The Neumann gap of a polyomino of 15 squares

· · · A · B C
· · D E F G ·
· H I J · · ·
· K L · · · ·
· M · · · · ·
N O · · · · ·

With ∂ψ/∂n = 0 on the boundary of these 15 unit squares, the continuum −∇² has λ₁ = 0. Bound λ₂. Where is its eigenfunction steepest?

Bounds are rounded outwards (lower ones down, upper ones up). Widths come from the printed bounds.

Let m be the mean of ψ on a square. Over adjacent pairs, Σ(m − m′)² ≤ ∫|∇ψ|², and the variance within the squares is at most ∫|∇ψ|²/π². Adding the variances between and within them gives 1/λ₂ ≤ 1/a + 1/π², where a is the gap of the squares' graph Laplacian.

Dropping EJ and KL leaves a tree. Join every pair of squares by its path. By Cauchy–Schwarz, 15/a is at most the largest total length of the paths through one link.

link | smaller side | sizes | each side's summed distances to it | total length
DI | ABCDEFG | 7, 8 | 17, 17 | 7×8 + 8×17 + 7×17 = 311
DE | ABCEFG | 6, 9 | 11, 25 | 6×9 + 9×11 + 6×25 = 303
HI | HKMNO | 5, 10 | 10, 26 | 5×10 + 10×10 + 5×26 = 280
HK | KMNO | 4, 11 | 6, 36 | 4×11 + 11×6 + 4×36 = 254
EF | BCFG | 4, 11 | 6, 35 | 4×11 + 11×6 + 4×35 = 250
KM | MNO | 3, 12 | 3, 47 | 3×12 + 12×3 + 3×47 = 213
FG | BCG | 3, 12 | 3, 46 | 3×12 + 12×3 + 3×46 = 210
MO | NO | 2, 13 | 1, 59 | 2×13 + 13×1 + 2×59 = 157
BG | BC | 2, 13 | 1, 58 | 2×13 + 13×1 + 2×58 = 155
NO | N | 1, 14 | 0, 72 | 14 + 72 = 86
BC | C | 1, 14 | 0, 71 | 14 + 71 = 85
AE | A | 1, 14 | 0, 44 | 14 + 44 = 58
IJ | J | 1, 14 | 0, 40 | 14 + 40 = 54
IL | L | 1, 14 | 0, 40 | 14 + 40 = 54

So a ≥ 15/311 and λ₂ ≥ 0.0479. The full Laplacian has the diagonal (1, 2, 1, 2, 4, 2, 2, 2, 4, 2, 3, 2, 2, 1, 2). With 0.0937 taken off it, the pivots are 0.906, 1.91, 0.382, 1.91, 2.28, 1.47, −0.021, 1.91, 3.89, 5.43, 2.31, 1.07, 1.25, 0.906, 1.2×10⁻⁶. Only G's is negative, so a > 0.0937 and λ₂ ≥ 0.0928. From above, try a bilinear ψ with these corner values:

  ·   ·   ·   7   6  22  23  24
  ·   ·   1   4   8  18  22  24
  ·  −7  −3   1   6  16  19   ·
  ·  −9  −7  −3   1   ·   ·   ·
  · −14 −12  −8   ·   ·   ·   ·
−24 −21 −20   ·   ·   ·   ·   ·
−23 −23 −22   ·   ·   ·   ·   ·

Summed from A to O, ∫|∇ψ|² = (40 + 84 + 16 + 148 + 160 + 624 + 112 + 112 + 192 + 244 + 174 + 246 + 352 + 24 + 30)/6 = 1279/3, ∫ψ² = (1420 + 16296 + 19468 + 94 + 892 + 5496 + 12712 + 1576 + 420 + 178 + 4056 + 2148 + 10276 + 18642 + 16656)/36 = 55165/18 and ∫ψ = −1/4. Without its mean, ψ gives λ₂ ≤ 0.140. On triangles of diameter h, Crouzeix–Raviart elements with Liu's correction, and conforming linear ones, give these lower and upper bounds:

h | edges | lower | upper | width/upper | time
1 | 104 | 0.105 | 0.140 | 25% | 6 ms
1/2 | 388 | 0.113 | 0.127 | 11% | 10 ms
1/4 | 1496 | 0.1169 | 0.1220 | 4.2% | 20 ms
1/8 | 5872 | 0.1183 | 0.1204 | 1.7% | 0.2 s (also bounding λ₃ to λ₆)

As the last mesh also gives λ₃ ≥ 0.301, the level is simple. An accurate trial state spends these percentages of its kinetic energy in each square, uncertified:

 ·  ·  ·  1  ·  4  1
 ·  ·  5 11 20  6  ·
 ·  4 10  8  ·  ·  ·
 ·  9  7  ·  ·  ·  ·
 · 11  ·  ·  ·  ·  ·
 1  2  ·  ·  ·  ·  ·

E, F and M take 42% of it, on 20% of the area.